Borromean windows of AAABC and its parts, in Gaussian wells

Particles move in the three-dimensional continuum at zero total momentum, with H = Σkᵢpᵢ² + gΣxᵢⱼ v(rᵢⱼ), p = −i∇ and v(r) = −exp(−r²). Here k = ħ²/2m is 1 for A, 1/5 for B and 1/5 for C, and x is 1.3 for AA, 1 for AB, 0.7 for AC and 0.17 for BC. Like particles are bosons. For AAA, AAB, AAC, ABC, AAAB, AAAC, AABC and AAABC, numbered as written, bound the critical g above which H has negative spectrum. Which can be bound while none of their parts is?

Bounds are rounded outwards (lower ones down, upper ones up), which can only narrow a proved window. The table's ratios come from the printed bounds, and are also rounded outwards.

Counting nodes at zero energy shows that p² + gv first binds at g₀ ∈ [2.684, 2.6841]. So a pair binds at g₀(kᵢ + kⱼ)/x, which is in [4.129, 4.130] for AA, [3.220, 3.221] for AB, [4.601, 4.602] for AC and [6.315, 6.316] for BC.
If the kinetic energy T is at least Σaᵢⱼpᵢⱼ², with each pᵢⱼ conjugate to rᵢⱼ, then H ≥ 0 for g ≤ g₀ min(a/x). The naive shares (kᵢ + kⱼ)/(number of bodies − 1) drop each pair's overall motion, and Hall and Post's (kᵢ + kⱼ)(mᵢ + mⱼ)/Σm do not. Better still, take a simplex with squared edges Dᵢⱼ, put (Dⱼₗ − Dᵢₗ)/2Dᵢⱼ of each spectator's pₗ into pᵢⱼ, match T whenever pᵢ = −pⱼ and the rest vanish, and tune D until a is nearly proportional to x. Shares and their equations are exact rationals, used unrounded, and decimals of a/x are rounded down. In the other direction, a trial state has negative energy above g = ⟨T⟩/⟨−Σxv⟩.

AAA. For AA, the naive a/x = 10/13 gives 2.064, and Hall and Post's 40/39 gives 2.752. A Gaussian with ⟨r²⟩ ≈ 3.00 has ⟨T⟩ ≤ 3.001 and ⟨Σxv⟩ ≤ −0.7505, so its energy is negative from g = 3.999.

AAB. For AA and AB, the naive a/x = (10/13, 3/5) gives 1.610, and Hall and Post's (0.4395, 36/35) gives only 1.179. Edges D₁₂ = 36 and D₁₃ = 25 give p₁₂ = (p₁ − p₂)/2 and p₁₃ = (p₁ − p₃)/2 − (11/50)p₂. Matching needs
a₁₂ + (648/625) a₁₃ = 2
(1/4) a₁₂ + (674/625) a₁₃ = 6/5
so T = (713/640) p₁₂² + (875/1024) (p₁₃² + p₂₃²). Now a/x ≥ (0.8569, 0.8544), and nothing binds up to 2.293. A Gaussian with ⟨r²⟩ ≈ (3.79, 2.71) has ⟨T⟩ ≤ 2.081 and ⟨Σxv⟩ ≤ −0.6216, so its energy is negative from g = 3.348.

AAC. For AA and AC, the naive a/x = (10/13, 6/7) gives 2.064, and Hall and Post's (0.4395, 72/49) gives only 1.179. Edges D₁₂ = 33 and D₁₃ = 26 give p₁₂ = (p₁ − p₂)/2 and p₁₃ = (p₁ − p₃)/2 − (7/52)p₂. Matching needs
a₁₂ + 0.8055 a₁₃ ≈ 2
(1/4) a₁₂ + 1.1335 a₁₃ ≈ 1.2
so T ≈ 1.395 p₁₂² + 0.7510 (p₁₃² + p₂₃²). Now a/x ≥ (1.073, 1.072), and nothing binds up to 2.877. A Gaussian with ⟨r²⟩ ≈ (3.38, 2.75) has ⟨T⟩ ≤ 2.158 and ⟨Σxv⟩ ≤ −0.5150, so its energy is negative from g = 4.191.

ABC. For AB, AC and BC, the naive a/x = (3/5, 6/7, 20/17) gives 1.610, and Hall and Post's (0.6545, 0.9350, 2.139) gives 1.756. Edges D₁₂ = 30, D₁₃ = 37 and D₂₃ = 26 give p₁₂ = (p₁ − p₂)/2 − (11/60)p₃, p₁₃ = (p₁ − p₃)/2 − (2/37)p₂ and p₂₃ = (p₂ − p₃)/2 + (7/52)p₁. Matching needs
a₁₂ + 0.3070 a₁₃ + 0.1335 a₂₃ ≈ 1.2
0.4669 a₁₂ + a₁₃ + 0.4027 a₂₃ ≈ 1.2
0.1003 a₁₂ + 0.1989 a₁₃ + a₂₃ ≈ 0.4
so T ≈ 0.9688 p₁₂² + 0.6801 p₁₃² + 0.1676 p₂₃². Now a/x ≥ (0.9688, 0.9715, 0.9858), and nothing binds up to 2.600. A Gaussian with ⟨r²⟩ ≈ (2.87, 3.47, 2.49) has ⟨T⟩ ≤ 1.353 and ⟨Σxv⟩ ≤ −0.3563, so its energy is negative from g = 3.798.

AAAB. For AA and AB, the naive a/x = (20/39, 2/5) gives 1.073, and Hall and Post's (5/13, 9/10) gives only 1.032. Edges D₁₂ = 29 and D₁₄ = 20 give p₁₂ = (p₁ − p₂)/2 and p₁₄ = (p₁ − p₄)/2 − (9/40)(p₂ + p₃). Matching needs
(3/2) a₁₂ + 1.0513 a₁₄ ≈ 2
(1/2) a₁₂ + 1.1513 a₁₄ ≈ 1.2
so T ≈ 0.8666 (p₁₂² + p₁₃² + p₂₃²) + 0.6660 (p₁₄² + p₂₄² + p₃₄²). Now a/x ≥ (0.6666, 0.6659), and nothing binds up to 1.787. A Gaussian with ⟨r²⟩ ≈ (3.60, 2.56) has ⟨T⟩ ≤ 3.383 and ⟨Σxv⟩ ≤ −1.295, so its energy is negative from g = 2.613.

AAAC. For AA and AC, the naive a/x = (20/39, 4/7) gives 1.376, and Hall and Post's (5/13, 9/7) gives only 1.032. Edges D₁₂ = 35 and D₁₄ = 27 give p₁₂ = (p₁ − p₂)/2 and p₁₄ = (p₁ − p₄)/2 − (4/27)(p₂ + p₃). Matching needs
(3/2) a₁₂ + 0.8402 a₁₄ ≈ 2
(1/2) a₁₂ + 1.2476 a₁₄ ≈ 1.2
so T ≈ 1.025 (p₁₂² + p₁₃² + p₂₃²) + 0.5512 (p₁₄² + p₂₄² + p₃₄²). Now a/x ≥ (0.7881, 0.7874), and nothing binds up to 2.113. A Gaussian with ⟨r²⟩ ≈ (3.30, 2.62) has ⟨T⟩ ≤ 3.518 and ⟨Σxv⟩ ≤ −1.142, so its energy is negative from g = 3.081.

AABC. For AA, AB, AC and BC, the naive a/x = (20/39, 2/5, 4/7, 0.7843) gives 1.073, and Hall and Post's (10/39, 3/5, 6/7, 1.960) gives only 0.688. Edges D₁₂ = 159, D₁₃ = 112, D₁₄ = 131 and D₃₄ = 85 give p₁₂ = (p₁ − p₂)/2, p₁₃ = (p₁ − p₃)/2 − (47/224)p₂ − (23/112)p₄, p₁₄ = (p₁ − p₄)/2 − (14/131)p₂ − (27/262)p₃ and p₃₄ = (p₃ − p₄)/2 + (19/170)(p₁ + p₂). Matching needs
a₁₂ + 1.0077 a₁₃ + 0.7366 a₁₄ ≈ 2
(1/4) a₁₂ + 1.0842 a₁₃ + 0.3637 a₁₄ + 0.1507 a₃₄ ≈ 1.2
(1/4) a₁₂ + 0.4975 a₁₃ + 1.1546 a₁₄ + 0.3743 a₃₄ ≈ 1.2
0.1736 a₁₃ + 0.3151 a₁₄ + a₃₄ ≈ 0.4
so T ≈ 0.9177 p₁₂² + 0.7126 (p₁₃² + p₂₃²) + 0.4945 (p₁₄² + p₂₄²) + 0.1204 p₃₄². Now a/x ≥ (0.7059, 0.7125, 0.7064, 0.7084), and nothing binds up to 1.894. A Gaussian with ⟨r²⟩ ≈ (3.77, 2.74, 3.15, 2.12) has ⟨T⟩ ≤ 2.555 and ⟨Σxv⟩ ≤ −0.9203, so its energy is negative from g = 2.777.

AAABC. For AA, AB, AC and BC, the naive a/x = (5/13, 3/10, 3/7, 10/17) gives 0.805, and Hall and Post's (0.2366, 0.5538, 0.7912, 1.809) gives only 0.635. Edges D₁₂ = 63, D₁₄ = 44, D₁₅ = 50 and D₄₅ = 31 give p₁₂ = (p₁ − p₂)/2, p₁₄ = (p₁ − p₄)/2 − (19/88)(p₂ + p₃ + p₅), p₁₅ = (p₁ − p₅)/2 − (13/100)(p₂ + p₃ + p₄) and p₄₅ = (p₄ − p₅)/2 + (3/31)(p₁ + p₂ + p₃). Matching needs
(3/2) a₁₂ + 1.0251 a₁₄ + 0.7938 a₁₅ ≈ 2
(1/2) a₁₂ + 1.1614 a₁₄ + 0.3969 a₁₅ + 0.1626 a₄₅ ≈ 1.2
(1/2) a₁₂ + 0.5125 a₁₄ + 1.2738 a₁₅ + 0.3561 a₄₅ ≈ 1.2
0.2421 a₁₄ + 0.4107 a₁₅ + a₄₅ ≈ 0.4
so T ≈ 0.7357 (p₁₂² + p₁₃² + p₂₃²) + 0.5667 (p₁₄² + p₂₄² + p₃₄²) + 0.3974 (p₁₅² + p₂₅² + p₃₅²) + 0.09957 p₄₅². Now a/x ≥ (0.5659, 0.5667, 0.5677, 0.5857), and nothing binds up to 1.518. A Gaussian with ⟨r²⟩ ≈ (3.65, 2.63, 2.97, 1.92) has ⟨T⟩ ≤ 3.837 and ⟨Σxv⟩ ≤ −1.727, so its energy is negative from g = 2.222.

Sums of correlated Gaussians (their number and time in brackets) give upper bounds. The last column is the critical g relative to the g at which one of the cluster's pairs first binds, so it is at most 1.
cluster | critical g ≥ | ≤, small basis | ≤, large basis | ratio
AAA | 2.752 | 3.281 (8, 0.3 s) | 3.279 (32, 2.4 s) | [0.666, 0.795]
AAB | 2.293 | 2.750 (8, 0.2 s) | 2.732 (32, 1 s) | [0.711, 0.849]
AAC | 2.877 | 3.449 (8, 0.1 s) | 3.434 (32, 0.9 s) | [0.696, 0.832]
ABC | 2.600 | 3.107 (8, 0.1 s) | 3.077 (32, 0.6 s) | [0.807, 0.956]
AAAB | 1.787 | 2.270 (6, 0.2 s) | 2.257 (28, 4.1 s) | [0.554, 0.701]
AAAC | 2.113 | 2.687 (6, 0.2 s) | 2.671 (28, 3.9 s) | [0.511, 0.647]
AABC | 1.894 | 2.409 (10, 0.2 s) | 2.396 (48, 4.9 s) | [0.588, 0.745]
AAABC | 1.518 | 1.989 (6, 0.4 s) | 1.974 (28, 9.0 s) | [0.471, 0.614]
AAA is bound with no bound part for 3.279 < g ≤ 4.129. AAB is bound with no bound part for 2.732 < g ≤ 3.220. AAC is bound with no bound part for 3.434 < g ≤ 4.129. ABC is bound with no bound part for 3.077 < g ≤ 3.220. AAAB is bound with no bound part for 2.257 < g ≤ 2.293. AAAC is bound with no bound part for 2.671 < g ≤ 2.752. AABC has negative spectrum before any pair does, but AAB is only excluded up to 2.293, so which of them binds first is undecided. AAABC has negative spectrum before any pair does, but AAAB is only excluded up to 1.787, so which of them binds first is undecided.